Is there a gap in a qutrit chain with the moves 101 ↔ 102, 110 ↔ 202 and 112 ↔ 122?

Each site of an infinite chain has the states |0⟩, |1⟩, |2⟩, and H = Σhᵢ, where hᵢ acts on 3 consecutive sites as P₁ + P₂ + P₃, with orthogonal projectors on
P₁: |101⟩ − |102⟩
P₂: 2|110⟩ − 3|202⟩
P₃: |112⟩ − |122⟩
Bound Δ, the infimum of the positive spectrum over all finite defects and domain walls between zero-energy states.

Lower bounds on the levels εₘ are rounded down.

The moves conserve the count N(1) + N(2). Up to period 3, the repeating patterns on which no term acts are 0, 1, 2, 12, 001, 002 and 012.

On 4 sites, h₁+h₂ splits the strings on which it acts into connected classes:
0101 0102 (and 12 more with this spectrum): [[1,−1], [−1,1]]/2, eigenvalues 0, 1
1101 1102 2021 2022: [[21,−13,−12,0], [−13,21,0,−12], [−12,0,18,0], [0,−12,0,18]]/26, characteristic polynomial x(x − 1)(13x² − 26x + 9), eigenvalues 0, (13 − 2√13)/13, 1, (13 + 2√13)/13
1112 1122 1222: [[1,−1,0], [−1,2,−1], [0,−1,1]]/2, eigenvalues 0, 1/2, 3/2

On 5 sites, h₁+h₂+h₃ has these lowest classes:
01101 01102 02021 02022 (and 5 more with this spectrum): [[21,−13,−12,0], [−13,21,0,−12], [−12,0,18,0], [0,−12,0,18]]/26, characteristic polynomial x(x − 1)(13x² − 26x + 9), eigenvalues 0, (13 − 2√13)/13, 1, (13 + 2√13)/13
01112 01122 01222 (and 3 more with this spectrum): [[1,−1,0], [−1,2,−1], [0,−1,1]]/2, eigenvalues 0, 1/2, 3/2
10101 10102 10110 10201 10202 10210: [[26,−13,0,−13,0,0], [−13,26,0,0,−13,0], [0,0,21,0,−12,−13], [−13,0,0,13,0,0], [0,−13,−12,0,31,0], [0,0,−13,0,0,13]]/26, characteristic polynomial x(x − 1)(104x⁴ − 416x³ + 520x² − 208x + 17), eigenvalues 0, 0.109, 0.546, 1, 1.45, …
10112 10122 10212 10222 (and 1 more with this spectrum): [[2,−1,−1,0], [−1,2,0,−1], [−1,0,1,0], [0,−1,0,1]]/2, characteristic polynomial x(x − 1)(2x² − 4x + 1), eigenvalues 0, (2 − √2)/2, 1, (2 + √2)/2
11002 20110 20202: [[4,0,−6], [0,4,−6], [−6,−6,18]]/13, eigenvalues 0, 4/13, 22/13
11110 11202 12110 12202: [[8,−12,0,0], [−12,31,0,−13], [0,0,8,−12], [0,−13,−12,31]]/26, characteristic polynomial x(x − 1)(13x² − 26x + 4), eigenvalues 0, (13 − 3√13)/13, 1, (13 + 3√13)/13

Lower bounds. Let εₘ be the least nonzero level of m consecutive terms with open ends. Terms more than 2 apart commute, so their products are ≥ 0, and ‖h‖ ≤ 1. Squaring the block and adding its translates, as Knabe did, then gives Δ ≥ (mεₘ − 2²)/(m − 2), which no length below makes positive. A semidefinite program also looks for a γ for which H² − γH splits into positive m-term pieces and positive distant products, so Δ ≥ γ.
m | largest matrix | εₘ ≥ | in the class of | unknowns in the program | γ | seconds
3 | 6 | 0.1088 | 10101 | 22 | fails (≈ −0.62) | 0.06
4 | 12 | 0.0630 | 101011 | 123 | fails (≈ −0.61) | 0.2
5 | 24 | 0.0141 | 1010101 | – | not run | 0.2
6 | 60 | 0.0109 | 10101011 | – | not run | 0.3

Upper bounds. H maps a finite defect in such patterns only to other shapes and positions of it, and any positive level among these is at least Δ (z is the Bloch phase per step, tried at ±1). A search of hundreds of defects for low levels gave these examples:
- …000 11 000… and …000 202 000… form a closed class, which stays in place. On it 13H = [[4,−6], [−6,9]]. Here there is 1 zero mode, and the next level is 1.
- …222 011 000…, …222 0202 000… and …222 11002 000… form a closed class, which stays in place. On it 13H = [[4,−6,0], [−6,18,−6], [0,−6,4]]. Here there is 1 zero mode, and the next level is 4/13.
- …111 222… only hops, in steps of 1. On it 2H = 2 − z − z⁻¹. Its rank is 0 at z = 1 but 1 at z = −1. So a band rises continuously from zero, as about 0.50 times the squared change in wave number.

Hence Δ = 0, and no block of any length could give a positive bound.